Choosing N-representability conditions beyond P, Q and G: 6 electrons in 5 orbitals of the hydroperoxide ion with its O2–O1–H angle at 180°

The hydroperoxide ion (HO₂⁻, SMILES O[O-], with its heavy atoms numbered from the left), with its O2–O1–H angle set to 180°. Bond lengths in Å: O1–O2 1.46; O1–H 0.96. We keep 6 electrons in 5 atom-centred combinations of RHF/cc-pVDZ orbitals, and freeze the other 12. They are 1 = s(O1), 2 = p(O2→O1), 3 = p(O1), 4 = s(H), 5 = pz(O2).

H = Σ h_pq E_pq + ½ Σ (pq|rs)(E_pq E_rs − δ_qr E_ps), where E_pq = a_p†a_q + b_p†b_q, and a and b annihilate up and down electrons. Our bounds are for this finite model, defined by these rounded integrals, with h_pq = h_qp, (pq|rs) = (qp|rs) = (rs|pq) and all others zero. All energies are in millihartree.
h11 = −3386, h22 = −2588, h33 = −2882, h44 = −1748, h55 = −2367, h12 = −268, h13 = 33, h14 = −364, h23 = −195, h24 = −35, h34 = 319
(11|11) = 861, (11|22) = 427, (11|33) = 852, (11|44) = 419, (11|55) = 362, (22|22) = 894, (22|33) = 396, (22|44) = 227, (22|55) = 739, (33|33) = 1004, (33|44) = 510, (33|55) = 336, (44|44) = 745, (44|55) = 210, (55|55) = 774
(12|12) = 8, (13|13) = 151, (14|14) = 10, (15|15) = 1, (23|23) = 8, (24|24) = 2, (25|25) = 47, (34|34) = 23, (35|35) = 2, (45|45) = 1
(11|12) = 13, (11|13) = 42, (11|14) = 35, (11|23) = −9, (11|24) = −5, (11|34) = 47, (22|12) = −28, (22|13) = 82, (22|14) = 27, (22|23) = 7, (22|24) = −20, (22|34) = 27, (33|12) = 18, (33|13) = −63, (33|14) = 24, (33|23) = −26, (33|24) = −6, (33|34) = 33, (44|12) = 11, (44|13) = −78, (44|14) = −29, (44|23) = −14, (44|24) = −5, (44|34) = −45, (55|12) = −28, (55|13) = 58, (55|14) = 21, (55|23) = 1, (55|24) = −13, (55|34) = 20
(12|13) = −2, (12|14) = 1, (12|23) = 4, (12|24) = 1, (12|34) = −1, (13|14) = 22, (13|23) = 18, (13|24) = −1, (13|34) = 25, (14|23) = 2, (14|34) = 3, (15|25) = −2, (15|35) = 1, (23|24) = 1, (23|34) = 1, (24|34) = −1, (25|35) = 1, (25|45) = −3

How cheaply can we bound the energy E of the lowest singlet to within 0.07? The variational 2-RDM (two-electron reduced density matrix) lower bound, or bootstrap, is a semidefinite program. Its unknowns are the one- and two-body moments (expectation values), and it minimizes ⟨H⟩ under conditions that the true state meets. The moments that it finds, the minimizer, need not be those of any state. They can be taken real, and averaged over spin rotations and the changes of orbitals' signs that leave H unchanged. We start with the sum rules ⟨N⟩ = 6, ⟨E_pq N⟩ = 6⟨E_pq⟩ and ⟨S²⟩ = 0, and with ⟨O†O⟩ ≥ 0 for every O that removes two electrons (the P condition), adds two (Q) or moves one (G). At each step we try further conditions, going on to larger ones, up to a limit, if none gains much. We shortlist them by their results, and from that list keep the cheapest that meets the target, or else the cheapest that gains at least half as much as the best.

For orbital 1, say, α1 = a1†a1, β1 = b1†b1, α1′ = 1 − α1, n1 = E11, m1 = 2 − n1, q1 = n1 − 1, S1 is its spin, and z1 and s1 project on zero and single occupation. A configuration lists the number of electrons in each orbital. The upper bound comes from a trial state, here the lowest singlet eigenvector, at −10289.272. Its main configurations, with their weights rounded down, are 20112 22.1%, 11112 16.6%, 20202 15.4%, 21102 11.4%, 11202 9.6%, 21012 7.2%. Numbers are computed in floating point unless they are called proved. Proved bounds are rounded outwards. Unproved energies and gains can be off by 1 in their last digit, as we round them so that they add up. Working uses the printed numbers, an expectation value given without working uses the unrounded moments, and a 0 may be a small number rounded.

Step 1. P, Q and G give −10291.441, which leaves a gap of 2.169. We show a few of the moments, rounded, in units of 10⁻⁴. We mostly pick ones that differ a lot from the trial state's, or that a test below depends on.
moment | meaning | trial state | minimizer
m5 | holes in pz(O2) | 74 | 144
s2 | p(O2→O1) singly occupied | 4937 | 4965
q2m5 | excess electrons in p(O2→O1) times holes in pz(O2) | 73 | 120
S2·S3 | spin correlation of p(O2→O1) and p(O1) | −1329 | −1365
S4·S5 | spin correlation of s(H) and pz(O2) | 0 | −23
E31² | a pair from s(O1) to p(O1) | −330 | −390
E32E43 | electrons from p(O2→O1) to p(O1) and from p(O1) to s(H) | −3605 | −3685
Against the trial state, the minimizer changes the terms of H that move no electrons by −5.68. Among the others, it saves most on moving a pair from s(O1) to p(O1) (−0.90), then a pair from pz(O2) to p(O2→O1) (−0.49).

Erdahl's T1 condition is ⟨O†O + OO†⟩ ≥ 0 for any sum O of products of three annihilators. The three-body terms cancel. T2 is like T1, but for products of a creator followed by two annihilators. The negative eigenvalues of the whole T1 matrix, over spin orbitals, add up to −277 in those units, with most weight on products of the orbitals 225 (11%), 134 (11%), 234 (8%) and 334 (8%). Those of T2 add up to −1794, led by 2†34 (6%), 3†25 (4%), 4†23 (3%) and 3†23 (3%).

To find the numbered tests, we scan thousands of simple inequalities at the minimizer, and pick a few that it breaks, favouring short ones with a large estimated gain.

(1) This tests the amplitude for moving an electron from p(O2→O1) to s(H) with the T2 operators u = b2†a3a4, v = b2†a2a3 and w = b4†a3a4, writing (u,v) for ⟨u†v + vu†⟩.
(u,u) = ⟨β2′α3α4 + β2α3′α4′⟩ = ⟨β2 − β2α3 − β2α4 + α3α4⟩ = 3019 − 1932 − 1068 + 360 = 379
(v,v) = ⟨α2β2′α3 + α2′β2α3′⟩ = ⟨β2 − α2β2 + α2α3 − β2α3⟩ = 3019 − 536 + 1022 − 1932 = 1573
(w,w) = ⟨α3α4β4′ + α3′α4′β4⟩ = ⟨β4 + α3α4 − α3β4 − α4β4⟩ = 3479 + 360 − 2300 − 828 = 711
(u,v) = ⟨a4†a2β2 − a4†a2α3⟩ = −186 − 593 = −779
(u,w) = ⟨b4†b2 − b4†b2α3 − b4†b2α4⟩ = −966 − (−656) − (−275) = −35
(v,w) = ⟨a2†b4†b2a4⟩ = 210
For O = 10u + 5v − w, (O,O) = 100(379) + 25(1573) + 711 + 100(−779) − 20(−35) − 10(210) = −1364, which is impossible. The trial state gives 722.

(2) This tests the amplitude for moving an electron from s(O1) to p(O2→O1) with the T1 operators u = a2b2a5, v = a1b2a5 and w = b2a3a5.
(u,u) = ⟨α2β2α5 + α2′β2′α5′⟩ = ⟨α5′ + α2β2 − α2α5′ − β2α5′⟩ = 72 + 536 − 65 − 67 = 476
(v,v) = ⟨α1β2α5 + α1′β2′α5′⟩ = ⟨α5′ + α1β2 − α1α5′ − β2α5′⟩ = 72 + 2568 − 70 − 67 = 2503
(w,w) = ⟨β2α3α5 + β2′α3′α5′⟩ = ⟨α5′ + β2α3 − β2α5′ − α3α5′⟩ = 72 + 1932 − 67 − 36 = 1901
(u,v) = ⟨a2†a1β2 − a2†a1α5′⟩ = 870 − (−4) = 874
(u,w) = ⟨−a3†a2β2 + a3†a2α5′⟩ = −638 + (−5) = −643
(v,w) = ⟨−a3†a1β2 + a3†a1α5′⟩ = −134 + (−3) = −137
For O = 3u − v + w, (O,O) = 9(476) + 2503 + 1901 − 6(874) + 6(−643) − 2(−137) = −140, which is impossible. The trial state gives 37. Mixing in 140/177 ≈ 79% of the trial state would repair it, so alone it can close at most that much of the gap.

Braces limit O to some orbitals. Three sets in braces give the orbitals for each of O's three factors. We can ask that a few orbitals have a positive reduced density matrix, with only the electron numbers and spins that the other orbitals can complete. Its higher moments are new unknowns, shared with any other condition on those orbitals.
A condition's cost is its number of Lagrange multipliers: one for an equation or inequality, and r(r + 1)/2 for each spin block with r rows, which makes 1000 for P, Q and G. Its least eigenvalue is that of its matrix at the current minimizer, in the moments' units, with a row for each distinct product of operators. Its gain is the rise in the bound when we add it and solve again. A density matrix has a row for each allowed state. Higher moments are chosen to make the least eigenvalue as large as possible, even where kept conditions share them.
To search for good orbitals for a type of condition, we estimate the gains of many choices, solve with up to three of the most promising, and list the best. Other candidates may just take the orbitals of a numbered test. In all we solve with 15 conditions, and list 9.
condition | cost | least eigenvalue | gain
(2) alone | 1 | – | 0.295
(1) with any coefficients | 6 | −11 | 0.331
density matrix of {1,2} | 15 | 0.49 | 0.000
T1 on {1,3,4} | 37 | −9.3 | 0.213
T2 on {1,2} | 39 | 340 | 0.000
T2 on {2,4}†{3}{2,4} | 46 | −12 | 0.387
(2) for every choice of orbitals | 60 | – | 0.295
density matrix of {2,3,4} | 91 | −4.5 | 1.335
T1 on {2,4}{1,2,3}{1,3,4} | 181 | −27 | 1.116
We keep the density matrix of {2,3,4}, and the gap falls to 0.834.

Step 2. The unit is now 10⁻⁵.
moment | meaning | trial state | minimizer
m5 | holes in pz(O2) | 744 | 1076
z5 | pz(O2) empty | 372 | 419
S4·S5 | spin correlation of s(H) and pz(O2) | 0 | −162
E25² | a pair from pz(O2) to p(O2→O1) | −8037 | −8582
E31² | a pair from s(O1) to p(O1) | −3298 | −3750

The negative eigenvalues of T1 add up to −645, led by 134 (20%), 123 (10%), 225 (8%) and 144 (7%). Those of T2 add up to −4630, led by 1†25 (5%), 2†12 (5%), 2†34 (4%) and 1†12 (4%).

(3) This tests the amplitude for moving an electron from s(O1) to s(H) with the T2 operators u = b5†a4a5 and v = b5†a1a5.
(u,u) = ⟨α4α5β5′ + α4′α5′β5⟩ = ⟨α5′ − α4α5′ + α4β5′ − α5′β5′⟩ = 538 − 294 + 186 − 419 = 11
(v,v) = ⟨α1α5β5′ + α1′α5′β5⟩ = ⟨α5′ − α1α5′ + α1β5′ − α5′β5′⟩ = 538 − 495 + 470 − 419 = 94
(u,v) = ⟨−a4†a1α5′ + a4†a1β5′⟩ = −32 + 99 = 67
For O = 2u − v, (O,O) = 4(11) + 94 − 4(67) = −130, which is impossible. The trial state gives 0.

T2′ extends T2 by letting each of its two squares add its own single annihilators, on any of the same orbitals, to O.
We solve with 16 conditions, and list 7.
condition | cost | least eigenvalue | gain
(3) alone | 1 | – | 0.015
T1 on {1,3,4} | 37 | −23 | 0.052
T2 on {1,2} | 39 | 3298 | 0.000
T2′ on {1,2} | 81 | 731 | 0.000
density matrix of {1,2,3} | 91 | −4.7 | 0.379
density matrix of {1,4,5} | 91 | −3.1 | 0.015
T2 on {1,2,3,4}†{1}{2,3} | 172 | −37 | 0.094
We keep the density matrix of {1,2,3}, and the gap falls to 0.455.

Step 3.
moment | meaning | trial state | minimizer
m5 | holes in pz(O2) | 744 | 932
z5 | pz(O2) empty | 372 | 402
S4·S5 | spin correlation of s(H) and pz(O2) | 0 | −52
E31² | a pair from s(O1) to p(O1) | −3298 | −3479
E45E51 | electrons from pz(O2) to s(H) and from s(O1) to pz(O2) | 87 | −30

The negative eigenvalues of T1 add up to −323, led by 134 (23%), 123 (13%), 225 (9%) and 344 (8%). Those of T2 add up to −2289, led by 1†25 (6%), 2†14 (4%), 1†34 (4%) and 2†12 (4%).

(4) This tests the amplitude for moving an electron from s(O1) to s(H) with the T2 operators u = b5†a1a5, v = b5†a4a5 and w = b5†a2a5.
(u,u) = ⟨α1α5β5′ + α1′α5′β5⟩ = ⟨α5′ − α1α5′ + α1β5′ − α5′β5′⟩ = 466 − 445 + 418 − 402 = 37
(v,v) = ⟨α4α5β5′ + α4′α5′β5⟩ = ⟨α5′ − α4α5′ + α4β5′ − α5′β5′⟩ = 466 − 216 + 182 − 402 = 30
(w,w) = ⟨α2α5β5′ + α2′α5′β5⟩ = ⟨α5′ − α2α5′ + α2β5′ − α5′β5′⟩ = 466 − 457 + 458 − 402 = 65
(u,v) = ⟨−a4†a1α5′ + a4†a1β5′⟩ = −31 + 77 = 46
(u,w) = ⟨−a2†a1α5′ + a2†a1β5′⟩ = −(−12) + (−16) = −4
(v,w) = ⟨−a4†a2α5′ + a4†a2β5′⟩ = −35 + 42 = 7
For O = 4u − 4v + w, (O,O) = 16(37) + 16(30) + 65 − 32(46) + 8(−4) − 8(7) = −423, which is impossible. The trial state gives 0.

The stability condition is ⟨[O†, [H, O]]⟩ ≥ 0 for every combination O of the E_pq, which keeps N and S and so can't lower the energy.
We solve with 15 conditions, and list 7.
condition | cost | least eigenvalue | gain
(4) alone | 1 | – | 0.011
T1 on {1,3,4} | 37 | −11 | 0.020
T2 on {1,2} | 39 | 3291 | 0.000
T2′ on {1,2} | 81 | 733 | 0.000
density matrix of {1,3,4} | 91 | −3.7 | 0.251
T2′ on {1,2,4}†{1}{2,4} | 192 | −1.7 | 0.000
stability condition | 325 | – | 0.000
We keep the density matrix of {1,3,4}, and the gap falls to 0.204.

Step 4.
moment | meaning | trial state | minimizer
m5 | holes in pz(O2) | 744 | 889
S1·S5 | spin correlation of s(O1) and pz(O2) | 0 | −28
S4·S5 | spin correlation of s(H) and pz(O2) | 0 | −23
E42 | an electron from p(O2→O1) to s(H) | −19195 | −19112
E25² | a pair from pz(O2) to p(O2→O1) | −8037 | −8431
Against the trial state, the minimizer changes the terms of H that move no electrons by −0.524. Among the others, it saves most on moving a pair from pz(O2) to p(O2→O1) (−0.185), then an electron from p(O2→O1) to s(H) (−0.140).

The negative eigenvalues of T1 add up to −206, led by 134 (19%), 225 (14%), 223 (11%) and 123 (8%). Those of T2 add up to −1344, led by 2†34 (7%), 1†25 (5%), 2†14 (5%) and 1†23 (4%).

We solve with 16 conditions, and list 7.
condition | cost | least eigenvalue | gain
T1 on {1,2,3} | 37 | 231 | 0.000
T1 on {1,3,4} | 37 | 7.0 | 0.000
T2 on {1,2} | 39 | 3277 | 0.000
T2′ on {1,2} | 81 | 732 | 0.000
density matrix of {1,2,4} | 91 | −1.6 | 0.129
T1 on {3,4}{1,2,3}{1,2,4} | 181 | −25 | 0.070
stability condition | 325 | – | 0.000
The last addition has cut the gain of T1 on {1,3,4} from 0.020 to 0.000. We keep the density matrix of {1,2,4}, and the gap falls to 0.075.

Step 5.
moment | meaning | trial state | minimizer
m5 | holes in pz(O2) | 744 | 842
S1·S5 | spin correlation of s(O1) and pz(O2) | 0 | −12
S4·S5 | spin correlation of s(H) and pz(O2) | 0 | −28
E42 | an electron from p(O2→O1) to s(H) | −19195 | −19156
E25² | a pair from pz(O2) to p(O2→O1) | −8037 | −8261

The negative eigenvalues of T1 add up to −64, led by 134 (25%), 334 (15%), 123 (11%) and 344 (7%). Those of T2 add up to −471, led by 2†34 (6%), 2†14 (4%), 4†34 (4%) and 5†13 (4%).

We solve with 12 conditions, and list 5.
condition | cost | least eigenvalue | gain
T1 on {1,2,3} | 37 | 214 | 0.000
T1 on {3,4}{3,4}{1,2,4} | 58 | −1.9 | 0.002
T2′ on {1,2} | 81 | 732 | 0.000
density matrix of {1,3,5} | 91 | 0.76 | 0.001
T1 on {3,4}{1,2,3}{1,2,4} | 181 | −9.4 | 0.029
We keep T1 on {3,4}{1,2,3}{1,2,4}, and the gap falls to 0.046.

These five additions cost 545, and meet the target. Leaving out each addition in turn would lose 0.225, 0.136, 0.102, 0.088 and 0.029. For comparison, P, Q and G would leave 0.363 with all of T1 at a cost of 875, or 0.001 with all of T2′ at a cost of 10455.

For the conditions that we kept, the Lagrange multipliers write H as a constant plus terms with nonnegative expectation values (a sum-of-squares certificate, too long to print). Rounding them and the trial state, checking in exact arithmetic and rounding the result outwards proves −10289.318 ≤ E ≤ −10289.271.
Evaluating the certificate in the trial state shows where the remaining gap is, rounded so as to add up: 0.002 in P, 0.006 in Q, 0.017 in G, 0.006 in the density matrix of {2,3,4}, 0.001 in the density matrix of {1,2,3}, 0.005 in the density matrix of {1,3,4}, 0.001 in the density matrix of {1,2,4} and 0.008 in T1 on {3,4}{1,2,3}{1,2,4}.